Weighted Anderson clusters for the spin-½ Heisenberg cross-coupled ladder

Each cell n ∈ ℤ has spins aₙ and bₙ of length ½ (ħ = 1), and

H = Σₙ [aₙ·aₙ₊₁ + bₙ·bₙ₊₁ + 1.5 aₙ·bₙ + aₙ·bₙ₊₁ + bₙ·aₙ₊₁].

Bound the ground-state energy per cell, e, by sharing each coupling among its copies in a finite cluster, equally and then optimally.

Gaps come from the printed, rounded bounds.

If the translates of K add up to H, then e is at least K's lowest level. All bounds are verified and rounded outwards. On the consecutive sites a₁, b₁, a₂, b₂ (written a₁…b₂), equal shares give

K = a₁·a₂ + b₁·b₂ + (3/4) (a₁·b₁ + a₂·b₂) + a₁·b₂ + b₁·a₂.

For total spin 0, with a₁ + b₁ of length 0 or 1, the matrix is [[−9/8, 0], [0, −13/8]]. The sectors of K begin at −1.625 for total spin 0 (2 multiplets), −0.625 for 1 (3) and 1.375 for 2 (1). So e ≥ −1.625.

On a₁…a₃, equal shares give

K = (1/2) (a₁·a₂ + a₂·a₃ + b₁·a₂ + b₂·a₃) + b₁·b₂ + (3/4) (a₁·b₁ + a₂·b₂) + a₁·b₂.

The sectors of K begin at −1.339 for total spin ½ (5 multiplets), −0.695 for 3/2 (4) and 1.375 for 5/2 (1). The lowest is a root of 512λ³ + 1088λ² + 568λ + 39. So e ≥ −1.339.

The lowest multiplet has ⟨a₁·a₂⟩ = −0.35 and ⟨a₂·a₃⟩ = −0.51; ⟨a₁·b₁⟩ = 0.250 and ⟨a₂·b₂⟩ = 0.215; ⟨b₁·a₂⟩ = −0.35 and ⟨b₂·a₃⟩ = −0.22. To first order, moving part of a positive coupling to a copy with a higher mean raises the level. Optimizing and rounding gives

K = 0.5 a₁·a₂ + 0.5 a₂·a₃ + b₁·b₂ + 1.14 a₁·b₁ + 0.36 a₂·b₂ + a₁·b₂ + 0.46 b₁·a₂ + 0.54 b₂·a₃.

The sectors of K begin at −1.3272 for total spin ½, −0.554 for 3/2 and 1.375 for 5/2. So e ≥ −1.328.

Matrix-product states of bond dimension χ give e ≤ −1.124999 (χ = 2 to 48). For 4 of the 5 clusters tried, picked by their results, the table has the lower bound with equal shares, that level's total spin, and the bound with optimized shares. A gap is the distance to −1.124999 as a fraction of |e| ≈ 1.124999.

cluster | spins | states | equal shares | total spin | gap | optimized | gap | time
a₁…b₂ | 4 | 16 | −1.625 | 0 | 44% | −1.625 | 44% | 0.01 s
a₁…a₃ | 5 | 32 | −1.339 | ½ | 19% | −1.328 | 18% | 0.02 s
a₁…b₃ | 6 | 64 | −1.125 | degenerate | < 0.001% | −1.125 | < 0.001% | 0.02 s
b₁…a₄ | 6 | 64 | −1.532 | 0 | 36% | −1.328 | 18% | 0.01 s

So −1.125 ≤ e ≤ −1.124999. The lower bound comes from the row a₁…b₃, whose shares are listed below. On a₁…a₃ optimizing gains 0.011. With the rest kept equal, reweighting aₙ·aₙ₊₁ and bₙ·aₙ₊₁ alone recovers 50% of the unrounded gain; aₙ·bₙ alone, 89% (separate gains need not add up).

On a₁…b₃, the rounded shares below, listed from left to right, prove e ≥ −1.125. At the optimum, some state of the lowest level gives all copies of a term one mean. The means are uncertified.

term | copies' means at equal shares (averaged over several lowest states) | new shares | common mean at the optimum | trial state
aₙ·aₙ₊₁ | −0.22, −0.22 | 0.5, 0.5 | −0.188 | 0.000
bₙ·bₙ₊₁ | −0.22, −0.22 | 0.5, 0.5 | −0.188 | 0.000
aₙ·bₙ | −0.25, 0.00, −0.25 | 0.5, 0.5, 0.5 | −0.250 | −0.750
aₙ·bₙ₊₁ | −0.22, −0.22 | 0.5, 0.5 | −0.188 | 0.000
bₙ·aₙ₊₁ | −0.22, −0.22 | 0.5, 0.5 | −0.188 | 0.000

With coupling J on aₙ·aₙ₊₁, bₙ·bₙ₊₁, aₙ·bₙ₊₁ and bₙ·aₙ₊₁, the cluster a₁…a₃ has these rounded best shares. The upper bounds use χ ≤ 16.

J | equal-share bound | shares of aₙ·aₙ₊₁ | aₙ·bₙ | bₙ·aₙ₊₁ | e ≥ | e ≤
0.25 | −1.125 | 0.125, 0.125 | 0.75, 0.75 | 0.125, 0.125 | −1.125 | −1.124999
0.5 | −1.125 | 0.25, 0.25 | 0.75, 0.75 | 0.25, 0.25 | −1.125 | −1.124999
1.5 | −2.186 | 0.75, 0.75 | 1.4, 0.1 | 0.6, 0.9 | −2.166 | −1.727
2 | −3.035 | 1, 1 | 1.75, −0.25 | 0.75, 1.25 | −3.007 | −2.427